Onsager's bound for 80 ions in an anisotropic harmonic trap

80 classical point ions move in three dimensions: 50 of kind A (charge q = 1) and 30 of kind B (charge q = 3). A pair at distance r has the energy qq′/r, and the trap gives each particle q(x² + y² + 2z²)/2. Enclose the lowest energy E₀.

Bounds are rounded outwards (lower ones down, upper ones up), and the balanced spring constants down. Gaps come from the printed bounds.

Onsager's idea is to smear each charge over a ball of radius a. By Newton's theorem that can only lower the repulsions, and it adds the self-energy 3q²/(5a). The result is a charged fluid, whose energy is convex in its density, so it can't lie below the fluid's equilibrium.

The fluid. A uniform ellipsoid with charge Q = 140 cancels the trap if its semi-axes have the product 3Q/4 = 105 and its depolarizing factors are 1/4, 1/4 and 1/2. The semi-axes X, Y, Z = 5.75498, 5.75498, 3.17032 balance spring constants of 0.99999, 0.99999, 1.99999, just below the true ones, which keeps the bound valid. Its energy is 0.9Q² R_F(X², Y², Z²) = 17640 × 0.2055743 ≈ 3626.331, with Carlson's elliptic integral.

Smearing also raises a particle's trap energy by (2/5)qa². The two costs are least at a³ = (3/4)q, when the ball has the fluid's density, and then total 0.9q²/a. The table uses the unrounded a.
kind | a | cost each | cost in all
A | 0.9086 | 0.99058 | 49.529
B | 1.3104 | 6.18146 | 185.444
Subtracting 234.973 gives E₀ ≥ 3391.35.

The best of 300 numerical descents gives 3391.35 ≤ E₀ ≤ 3394.17. Smearing adds 39.16 to each of its second moments Σqx², which the table compares with the fluid's.
axis | fluid's edge | farthest particle | fluid's moment | crystal's | smeared crystal's
x | 5.75 | 5.09 | 927.4 | 888.1 | 927.3
y | 5.75 | 4.75 | 927.4 | 887.5 | 926.7
z | 3.17 | 2.54 | 281.4 | 243.6 | 282.8

Overlapping balls account for 14.3% of the gap (uncertified, from unrounded values): 66 AA pairs within 1.82, the closest at 1.39 (2.2%); 169 AB pairs within 2.22, the closest at 1.71 (7.0%) and 64 BB pairs within 2.62, the closest at 2.14 (5.1%). The rest is the smeared crystal's energy above the fluid's. Relative to the correlation energy, 232.2, by which the crystal undercuts the 3626.331 of the fluid, the gap is 1.2%. Other shapes, each at its best size, do no better:
smearing | lower bound | gap
hollow spheres | 3379.6 | 6.3%
Gaussian clouds | 3383.3 | 4.7%
balls of one radius, 1.197 | 3385.69 | 3.7%

By the virial theorem the trap holds a third of E₀, so in any ground state its energy is between 1130.45 and 1131.39.